Effective mass along ∇x from the ground state's density, in a tetragonal lattice with space group P4/ncc

In the infinite continuum, H = −∇² + (∇²√ρ)/√ρ has ground state √ρ, where

ρ = 1 − 0.3 C₁ − 0.2 C₂
C₁ = sin x sin 2z + sin y sin 2z
C₂ = sin 2x cos y sin z − cos x sin 2y sin z

The coordinates are the phases of the reciprocal basis vectors, in which ∇² = ∂x² + ∂y² + 0.25∂z². For small k along ∇x the lowest band is φ|k|². Bound φ = m/m*, which is also a mean-field condensate's superfluid fraction at this density.

Bounds are rounded outwards (lower ones down, upper ones up). Percentages come from the printed numbers.

For periodic u, the state √ρ exp(iκ(x + u)) has energy κ²J, where J = ⟨ρ|∇(x + u)|²⟩ is a mean over the cell. The best u is exact to order κ², so φ = min J. Subdividing the cell proves 0.39 ≤ ρ ≤ 1.61, so φ ≥ 0.39. By Cauchy–Schwarz, any conserved current also gives a lower bound. A uniform one gives φ ≥ 1/⟨1/ρ⟩ ≥ 0.93, and straight streamlines (Leggett) the mean of each line's harmonic mean, φ ≥ 0.96. At fixed x, ρ averages to 1, so no u(x) improves on φ ≤ 1.

Any u has a residual r = ∇·ρ∇(x + u), and correcting it would lower J by exactly ⟨r (−∇·ρ∇)⁻¹ r⟩. Replacing ρ there by its extremes puts the minimum between J − R/0.39 and J − R/1.61, where R = ⟨r (−∇²)⁻¹ r⟩. These 31 waves are needed, with −∇²f = tf:

wave | t | mean square
f₁ = cos x sin 2z | 2 | 1/4
f₂ = cos 2x cos y sin z | 5.25 | 1/8
f₃ = sin x sin 2y sin z | 5.25 | 1/8
f₄ = cos x sin y | 2 | 1/4
f₅ = sin x cos y cos z | 2.25 | 1/8
f₆ = cos x sin y cos 2z | 3 | 1/8
f₇ = sin 2x | 4 | 1/2
f₈ = sin x cos y cos 3z | 4.25 | 1/8
f₉ = sin 2y cos z | 4.25 | 1/4
f₁₀ = sin 2x cos 2z | 5 | 1/4
f₁₁ = cos x sin y cos 4z | 6 | 1/8
f₁₂ = sin 2y cos 3z | 6.25 | 1/4
f₁₃ = sin 2x cos 4z | 8 | 1/4
f₁₄ = cos 2x sin 2y cos z | 8.25 | 1/8
f₁₅ = cos 3x sin y | 10 | 1/4
f₁₆ = cos x sin 3y | 10 | 1/4
f₁₇ = sin 3x cos y cos z | 10.25 | 1/8
f₁₈ = cos 2x sin 2y cos 3z | 10.25 | 1/8
f₁₉ = sin x cos 3y cos z | 10.25 | 1/8
f₂₀ = cos 3x sin y cos 2z | 11 | 1/8
f₂₁ = cos x sin 3y cos 2z | 11 | 1/8
f₂₂ = sin 3x cos y cos 3z | 12.25 | 1/8
f₂₃ = sin x cos 3y cos 3z | 12.25 | 1/8
f₂₄ = sin 4x | 16 | 1/2
f₂₅ = sin 4x cos 2z | 17 | 1/4
f₂₆ = cos 3x sin 3y | 18 | 1/4
f₂₇ = cos 3x sin 3y cos 2z | 19 | 1/8
f₂₈ = sin 4x cos 2y | 20 | 1/4
f₂₉ = sin 2x cos 4y | 20 | 1/4
f₃₀ = sin 4x cos 2y cos 2z | 21 | 1/8
f₃₁ = sin 2x cos 4y cos 2z | 21 | 1/8

∇x·∇C₁ = f₁ and ∇x·∇C₂ = 2 f₂ + f₃. So u = 0 has r = −0.3 f₁ − 0.4 f₂ − 0.2 f₃ and R = 0.3²×(1/4)/2 + 0.4²×(1/8)/5.25 + 0.2²×(1/8)/5.25 ≈ 0.01601, giving 0.958 ≤ φ ≤ 0.991, which gains nothing from below. Next vary u in f₁, f₂ and f₃.

−∇·(C₁∇f₁) = (1/2) f₄ + (1/2) f₇ − (3/2) f₁₁ − f₁₃
−∇·(C₂∇f₁) = −(1/8) f₅ − (1/8) f₈ − (1/8) f₉ + (3/8) f₁₂ − (5/8) f₁₄ + (7/8) f₁₇ + (7/8) f₁₈ − (9/8) f₂₂
−∇·(C₁∇f₂) = −(11/16) f₅ + (15/16) f₈ + (23/16) f₁₄ + (27/16) f₁₇ − (27/16) f₁₈ − (31/16) f₂₂
−∇·(C₂∇f₂) = −(1/8) f₄ + (3/16) f₆ − (5/8) f₁₅ − (5/8) f₁₆ + (11/16) f₂₀ + (11/16) f₂₁ + f₂₄ − (17/16) f₂₅ − (9/8) f₂₆ + (19/16) f₂₇ + (5/4) f₂₈ − (21/16) f₃₀
−∇·(C₁∇f₃) = (11/16) f₅ − (15/16) f₈ + (15/16) f₉ − (19/16) f₁₂ − (23/16) f₁₄ + (27/16) f₁₈ − (27/16) f₁₉ + (31/16) f₂₃
−∇·(C₂∇f₃) = (1/8) f₄ − (3/16) f₆ − (1/4) f₇ + (5/16) f₁₀ − (5/8) f₁₅ + (5/8) f₁₆ + (11/16) f₂₀ − (11/16) f₂₁ − (9/8) f₂₆ + (19/16) f₂₇ + (5/4) f₂₉ − (21/16) f₃₁

With coefficients c₁, c₂ and c₃, J = 1 + 0.15 c₁ + 0.1 c₂ + 0.05 c₃ + 0.5 c₁² + 0.65625 c₂² + 0.65625 c₃². Near its minimum, u = −0.15 f₁ − 0.08 f₂ − 0.04 f₃ has J ≈ 0.984000 and
r = 0.02 f₂ + 0.01 f₃ − 0.0215 f₄ + 0.012 f₅ − 0.0015 f₆ − 0.0205 f₇ − 0.0075 f₈ − 0.0075 f₉ − 0.0025 f₁₀ + 0.0675 f₁₁ + 0.003 f₁₂ + 0.045 f₁₃ + 0.0015 f₁₄ + 0.015 f₁₅ + 0.005 f₁₆ − 0.06675 f₁₇ − 0.006 f₁₈ + 0.02025 f₁₉ − 0.0165 f₂₀ − 0.0055 f₂₁ + 0.08025 f₂₂ − 0.02325 f₂₃ − 0.016 f₂₄ + 0.017 f₂₅ + 0.027 f₂₆ − 0.0285 f₂₇ − 0.02 f₂₈ − 0.01 f₂₉ + 0.021 f₃₀ + 0.0105 f₃₁.
Then R ≈ 0.000472 (its largest parts being 20% from f₁₁, 14% from f₂₂ and 13% from f₁₃), so 0.98278 ≤ φ ≤ 0.98371. The best u has the symmetry of ∇x·∇ρ, and all such waves up to a cutoff give:

symmetrized waves in u | J ≤ | φ ≥ | φ ≤ | width/(1 − φ) | time
13 with t ≤ 5.25 | 0.98387 | 0.98300 | 0.98366 | 4.0% | 1 ms
32 with t ≤ 10 | 0.98368 | 0.98325 | 0.98358 | 2.0% | 1 ms
71 with t ≤ 17 | 0.983530 | 0.983453 | 0.983511 | 0.35% | 2 ms
163 with t ≤ 29 | 0.9834992 | 0.9834956 | 0.9834984 | 0.017% | 4 ms
367 with t ≤ 50 | 0.98349773 | 0.98349763 | 0.98349771 | 0.00048% | 13 ms

So 1.01677918 ≤ m*/m ≤ 1.01677927. Second order in ρ − 1 gives 1 − 0.01601, which is provably too high, by about 3.0% of 1 − φ. Along ∇z, φ lies in [0.9761, 0.9762], so that direction is heavier.

Changing the modulation gives:

ρ | second order | certified φ
1 − 0.15 C₁ − 0.1 C₂ | 0.9960 | [0.9959, 0.9960]
1 − 0.2 C₂ | 0.9952 | [0.9951, 0.9952]
1 − 0.3 C₁ | 0.9888 | [0.9884, 0.9885]